One electron on the bare nuclei of C₃H₆FN (SMILES CN/C=C/F)

The 11 nuclei of C₃H₆FN are fixed by this idealized Z-matrix, in bohr and degrees:
C1
N2 C1 2.75
C3 N2 2.6 C1 124
C4 C3 2.5 N2 127 C1 165
F5 C4 2.55 C3 121 N2 180
H6 C1 2.05 N2 110 C3 170
H7 C1 2.05 N2 111 C3 50
H8 C1 2.05 N2 110 C3 −70
H9 N2 1.9 C1 115 H6 −35
H10 C3 2.05 N2 114 C1 −15
H11 C4 2.05 C3 127 N2 0
One nonrelativistic electron in ℝ³ has H = −½Δ − Σ Zᵢ/rᵢ in atomic units. We enclose the deepest levels of this ion, C₃H₆FN³⁹⁺.

Bounds are rounded outwards (lower ones down, upper ones up). Percentages come from the printed numbers.

Near a nucleus Z, the other 10 attract by Φ + U₁ + U₂ + …, where the multipole Uₗ has the angular mean square (Mₗrˡ)²/(2l+1), so M₁ is the field. Its 1s level should be near e = −Z²/2 − Φ. Distances are shown rounded, but all sums use them unrounded.
C1: Φ = 7/2.75 + 6/4.72 + 6/7.06 + 9/9.09 + 3×1/2.05 + 1/3.95 + 1/5.02 + 1/8.01 ≈ 7.696, so e ≈ −25.696. The fields, 0.93 from N2, 0.27 from C3, 0.24 from H6, 0.24 from H7 and 6 more, combine to M₁ = 1.24; M₂ = 0.306 and M₃ = 0.230.
N2: Φ = 6/2.75 + 6/2.6 + 6/4.56 + 9/6.86 + 2×1/3.95 + 1/3.98 + 1/1.9 + 1/3.91 + 1/5.32 ≈ 8.843, so e ≈ −33.343. The fields, 0.89 from C3, 0.79 from C1, 0.29 from C4, 0.28 from H9 and 6 more, combine to M₁ = 0.869; M₂ = 0.524 and M₃ = 0.256.
C3: Φ = 6/4.72 + 7/2.6 + 6/2.5 + 9/4.40 + 1/6.37 + 1/5.23 + 1/5.44 + 1/3.84 + 1/2.05 + 1/4.08 ≈ 9.935, so e ≈ −27.935. The fields, 1.0 from N2, 0.96 from C4, 0.47 from F5, 0.27 from C1 and 6 more, combine to M₁ = 0.708; M₂ = 0.714 and M₃ = 0.286.
C4: Φ = 6/7.06 + 7/4.56 + 6/2.5 + 9/2.55 + 1/8.51 + 1/7.72 + 1/7.64 + 1/4.97 + 1/3.93 + 1/2.05 ≈ 9.635, so e ≈ −27.635. The fields, 1.4 from F5, 0.96 from C3, 0.34 from N2, 0.24 from H11 and 6 more, combine to M₁ = 1.03; M₂ = 0.707 and M₃ = 0.345.
F5: Φ = 6/9.09 + 7/6.86 + 6/4.40 + 6/2.55 + 1/10.7 + 1/9.41 + 1/9.50 + 1/7.49 + 1/4.82 + 1/3.82 ≈ 6.305, so e ≈ −46.805. The fields, 0.92 from C4, 0.31 from C3, 0.15 from N2, 0.073 from C1 and 6 more, combine to M₁ = 1.54; M₂ = 0.451 and M₃ = 0.152.

Cutting space into disjoint balls and their exterior, with Neumann conditions, lowers every level. For a nucleus alone in a ball of radius d, the slopes of hydrogen's regular s and p solutions at Zd give floors, in units of Z²: F (d = 1.2) has its first two levels above −0.501×81 and −0.136×81; N (d = 0.8) has its first two levels above −0.503×49 and −0.181×49; C (d = 0.9) has its first two levels above −0.504×36 and −0.183×36; H (d = 0.6) has no level under −2.557. In C3's ball the others attract by at most Σ Z/(distance − 0.9) ≈ 6/3.82 + 7/1.7 + 6/1.6 + 9/3.50 + 1/5.47 + 1/4.33 + 1/4.54 + 1/2.94 + 1/1.15 + 1/3.18, which rounds up to 14.2. The exterior's potential is harmonic, so it is lowest on some ball's surface. For each ball, here are that attraction, the floors under its first two levels, and the floor under the potential on its surface.
ball | others | first | second | surface
C1 | 10.8 | −29.0 | −17.4 | −17.5
N2 | 11.9 | −36.6 | −20.8 | −20.7
C3 | 14.2 | −32.4 | −20.8 | −20.9
C4 | 14.0 | −32.2 | −20.6 | −20.7
F5 | 9.5 | −50.1 | −20.6 | −17.0
H9 (the worst H) | 12.9 | −15.5 | – | −14.6
So at most 5 levels lie under ρ = −20.9, set by C3's surface, and the ground energy is at least −50.1, against −800 for the united atom.

With that count, Temple's lower bound lies about σ²/(−20.9 − e) under the energy of a trial function with variance σ². A plain 1s has σ² ≈ M₁²/Z² + 9M₂²/2Z⁴ + 45M₃²/Z⁶. The factor 1 + Σ Uₗ(1/(lZ²) + r/((l+1)Z)), over l ≤ L, cancels those multipoles and gains about 9M₁²/4Z⁴ + 15M₂²/2Z⁶ + 525M₃²/8Z⁸.
C1: σ² ≈ 1.24²/36 + 0.306²/288 + 0.230²/1037 ≈ 0.043, and with every remainder bounded it is at most 0.044, costing 0.044/4.80 = 0.0092. Polarizing gains 0.0027 + 1.5×10⁻⁵ + 2.1×10⁻⁶, and leaves σ² ≤ 0.00068, 0.00016, 8.7×10⁻⁵ for L = 1, 2, 3.
N2: σ² ≈ 0.869²/49 + 0.524²/534 + 0.256²/2614 ≈ 0.016, and with every remainder bounded it is at most 0.017, costing 0.017/12.4 = 0.0014. Polarizing gains 0.00071 + 1.8×10⁻⁵ + 7.5×10⁻⁷, and leaves σ² ≤ 0.00058, 3.8×10⁻⁵, 6.7×10⁻⁶ for L = 1, 2, 3.
C3: σ² ≈ 0.708²/36 + 0.714²/288 + 0.286²/1037 ≈ 0.016, and with every remainder bounded it is at most 0.017, costing 0.017/7.04 = 0.0024. Polarizing gains 0.00087 + 8.2×10⁻⁵ + 3.2×10⁻⁶, and leaves σ² ≤ 0.0020, 0.00014, 2.2×10⁻⁵ for L = 1, 2, 3.
C4: σ² ≈ 1.03²/36 + 0.707²/288 + 0.345²/1037 ≈ 0.031, and with every remainder bounded it is at most 0.032, costing 0.032/6.74 = 0.0047. Polarizing gains 0.0018 + 8.0×10⁻⁵ + 4.7×10⁻⁶, and leaves σ² ≤ 0.0020, 0.00022, 5.4×10⁻⁵ for L = 1, 2, 3.
F5: σ² ≈ 1.54²/81 + 0.451²/1458 + 0.152²/11810 ≈ 0.029, and with every remainder bounded it is at most 0.030, costing 0.030/25.9 = 0.0012. Polarizing gains 0.00081 + 2.9×10⁻⁶ + 3.5×10⁻⁸, and leaves σ² ≤ 0.00019, 7.9×10⁻⁶, 5.3×10⁻⁶ for L = 1, 2, 3.

Lehmann's method treats the 5 functions together: if (H−λ)(H−ρ) is negative on the span of m of them, m levels lie between λ and ρ. Terms between sites are bounded by Cauchy–Schwarz. This and Ritz's upper bounds take 0.6 s of interval arithmetic. The table has each level's enclosure without polarization, its widths before rounding as L grows, and the best enclosure.
level | near | L=0 | widths at L=1, 2, 3 | best | width/Φ
1 | F5 | [−46.8060, −46.8048] | 7×10⁻⁶, 3×10⁻⁷, 2×10⁻⁷ | [−46.8056255, −46.8056252] | 5×10⁻⁶%
2 | N2 | [−33.3445, −33.3431] | 5×10⁻⁵, 3×10⁻⁶, 5×10⁻⁷ | [−33.3439222, −33.3439216] | 7×10⁻⁶%
3 | C3 | [−27.9375, −27.9351] | 0.0003, 3×10⁻⁵, 9×10⁻⁶ | [−27.936154, −27.936144] | 0.0001%
4 | C4 | [−27.6394, −27.6346] | 0.0003, 4×10⁻⁵, 2×10⁻⁵ | [−27.63662, −27.63660] | 0.0002%
5 | C1 | [−25.7053, −25.6961] | 0.0001, 3×10⁻⁵, 2×10⁻⁵ | [−25.69885, −25.69882] | 0.0004%

The C levels spread over at least 2.23, from C3 up to C1. To more digits C1's e is in [−25.6961110, −25.6961109], so level 5 lies between 0.00270 and 0.00274 below it. The balls' −50.1 was 7.0% too low.